Barta's bound for the XY model on a polyhedron of 8 triangles and 6 quadrilaterals

For 12 spins 1/2, H = Σ (−SᵢˣSⱼˣ − SᵢʸSⱼʸ) over 24 bonds: the path 1–2–…–12, 1–6, 1–9, 2–10, 3–6, 3–10, 3–11, 4–11, 5–7, 6–9, 7–9, 7–11, 8–12, 10–12. Bound the lowest energy E with total Sᶻ = 0, and the step from E to the lowest energy with Sᶻ = 1.

Bounds are rounded outwards (lower ones down, upper ones up) unless marked “about”. Errors and the step's range come from the printed bounds.

Every exchange element is −1/2, though the graph has odd loops, so E ≥ min Hψ/ψ for any ψ > 0 on the 924 configurations with 6 spins down. If a counts antiparallel bonds, ψ = 1 has Hψ/ψ = −0.5a. As a is at most 18 and averages 24×2×6×6/(12×11) = 144/11, −9 ≤ E ≤ −6.545.

Take ψ = tᵃ with t = 1.1. Exchanging an antiparallel bond's spins adds −½t^(the change in a) to the diagonal energy. The worst configuration at each a:
a | configurations | down spins of the worst | Hψ/ψ
18 | 26 | {1,3,5,8,10,11} | −½(3 + 12t⁻² + 3t⁻⁴) ≥ −7.484
16 | 120 | {1,3,4,6,8,10} | −½(2t² + 5 + 6t⁻² + 3t⁻⁴) ≥ −7.214
14 | 342 | {2,4,5,8,9,10} | −½(4t² + 10) ≥ −7.420
12 | 302 | {3,6,7,9,10,11} | −½(12t²) ≥ −7.260
10 | 114 | {1,4,6,7,8,9} | −½(t⁸ + 4t⁴ + 4 + t⁻⁴) ≥ −6.342
8 | 18 | {1…6} | −½(8t⁴) ≥ −5.857
6 | 2 | {1,5…9} | −½(3t⁸ + 3t⁴) ≥ −5.412
So E ≥ −7.484. Raising t worsens the row a = 14, and lowering it a = 18. Numerically, those values of a hold 43% and 8.7% of the true state's weight.

For comparison, a star of d bonds with Sᶻ = m has its lowest level at −Δ/4 − ½√((d+1)²/4 + (Δ² − 1)m²) if |m| ≤ (d − 1)/2, where Δ = 0 is the zz coupling. Its polarized states, at Δd/4, lie higher. H is half the sum of the stars of 3 and 5 bonds around every site, with the minima −4/4 and −6/4, so E ≥ ½(−6×1 − 6×1.5) = −7.5.

The eigenvector certifies −6.85090 ≤ E ≤ −6.85089. Barta's and Rayleigh's bounds, each optimized, with parameters counted after symmetry and errors relative to that upper end:
  tᵃ (1 parameter): −7.437 (8.6%) and −6.814 (0.54%)
  a factor per bond (4 parameters): −7.264 (6.0%) and −6.832 (0.28%)
  + pairs at distance 2 (8 parameters): −6.964 (1.7%) and −6.84997 (0.013%)
  + all pairs (8 parameters): −6.964 (1.7%) and −6.84997 (0.013%)
Rayleigh's best t is about 1.133, and at its unrounded value Barta's bound is about −7.7.

With 5 spins down, such functions give [−6.752, −6.65893]. So by them alone the step lies between −6.752 + 6.84997 = 0.09797 and −6.65893 + 6.964 = 0.30507. That sector's eigenvector certifies [−6.65980, −6.65979], and the two eigenvectors narrow the difference to [0.19109, 0.19111].